The spin of six strongly repelling electrons on a seven-site cluster with 12 bonds

The seven sites have one orbital each, and the 12 bonds are 1–2–…–7, 1–6, 2–5, 2–7, 3–6, 4–6 and 4–7. The Hamiltonian is H = −t Σ hᵢⱼ + U Σ nᵢ↑nᵢ↓, where hᵢⱼ = Σσ (c†ᵢσ cⱼσ + h.c.) hops along a bond. Here t = −1, so energies are in units of |t|.

This finite Hubbard model holds six electrons, and E(S) is its lowest energy with total spin S. Which spin does the ground state have at large U, and from which U on can that be proved?

Each U that suffices for the proof is rounded up, as are bounds marked ≤, and any U up to which a trial state wins is rounded down. Ratios and percentages come from the printed numbers.

The one-electron levels are −2.975599, −1.322861, 0 (three times), 0.707448 and 3.591012. The fully polarized state fills the lowest six, for an energy of −3.5910 at any U. There is one hole, and the product of the matrix elements −t is positive around every loop, so Nagaoka's theorem puts that state among the lowest at U = ∞. Let T be the hopping, P project on states with no doubly occupied site, and Q = 1 − P. At U = ∞ only PTP is left.

S | multiplets in P | in Q | lowest of T | lowest of PTP
0 | 35 | 455 | −8.5969 | −2.9336
1 | 63 | 525 | −8.5969 | −3.1775
2 | 35 | 105 | −7.2741 | −3.4901
3 | 7 | 0 | −3.5910 | −3.5910

The septet wins at U = ∞, and since that state feels no repulsion, its energy E* ≈ −3.5910 is an upper bound at every U. For another spin, let γ be the height of PTP above E*, and κ the depth of T below E*, so that Q(H − E*)Q ≥ U − κ. With B = QTP, the Schur complement shows that this spin lies above E* once U > κ + ‖B(PTP − E*)⁻¹B†‖, and more crudely once U > κ + ‖B‖²/γ. For S = 2 the crude value is about 3.6831 + 16.98/0.1009. Keeping all of QHQ gives the exact U at which the spin passes E*. Each value is rounded up and verified (0.3 s in all), and covers every larger U.

S | κ | γ | ‖B‖² | U that suffices: crude | with the resolvent | with all of QHQ
0 | 5.0059 | 0.6574 | 26.05 | 44.7 | 24.1 | 17.9
1 | 5.0059 | 0.4135 | 24.35 | 63.9 | 29.2 | 23.3
2 | 3.6831 | 0.1009 | 16.98 | 172 | 47.5 | 42.8

So the ground state is a septet for every U ≥ 42.8. The crude test asks for 4.0 times that, and the resolvent for 1.11 times. Trial states show where full polarization fails. Moving the top electron to the lowest orbital with its spin reversed gains 3.6830, and costs U times the double occupancy Σ⟨nᵢ↑⟩⟨nᵢ↓⟩ = 0.550×0.090 + 0.539×0.239 + 3×0.866×0.148 + 0.565×0.064 + 0.747×0.163 ≈ 0.721. A Gutzwiller factor g on the doubly occupied amplitudes trades one for the other.

g | ⟨T⟩ − E* ≤ | double occupancy ≤ | beats E* for U <
1 | −3.6830 | 0.72097 | 5.10
0.7 | −3.4911 | 0.55871 | 6.24
0.5 | −2.9490 | 0.39245 | 7.51
0.3 | −1.7618 | 0.18867 | 9.33
0.2 | −0.8798 | 0.09368 | 9.39
0.1 | 0.1329 | 0.02519 | never

The best state with one reversed spin beats E* up to U = 42.7. The threshold for full polarization therefore lies between 42.7 and 42.8. The table's best Gutzwiller state gets to 22% of the latter. Uncertified values of E(S) − E*, for the spins that depend on U, are:

U | S = 0 | S = 1 | S = 2
1 | −3.963 | −4.038 | −3.003
2 | −3.130 | −3.242 | −2.416
5 | −1.585 | −1.707 | −1.250
10 | −0.551 | −0.648 | −0.494
20 | 0.077 | −0.074 | −0.125
50 | 0.437 | 0.228 | 0.015
100 | 0.549 | 0.322 | 0.058

Other electron numbers N < 7 go the same way.

N | E* | other S | κ | γ | ‖B‖² | U with the resolvent | with all of QHQ
2 | −4.9704 (S = 0) | 1 | −0.6719 | 0.6719 | 0.00 | 0 | 0
3 | −5.6675 (S = 1/2) | 3/2 | −1.3690 | 1.3690 | 0.00 | 0 | 0
4 | −5.2092 (S = 1) | 0 | 3.3877 | 0.0326 | 21.42 | 299 | 293
4 | the same | 2 | −0.9107 | 0.9107 | 0.00 | 0 | 0
5 | −4.7415 (S = 1/2) | 3/2 | 2.5326 | 0.1182 | 19.00 | 54.8 | 50.2
5 | the same | 5/2 | −0.4430 | 0.4430 | 0.00 | 0 | 0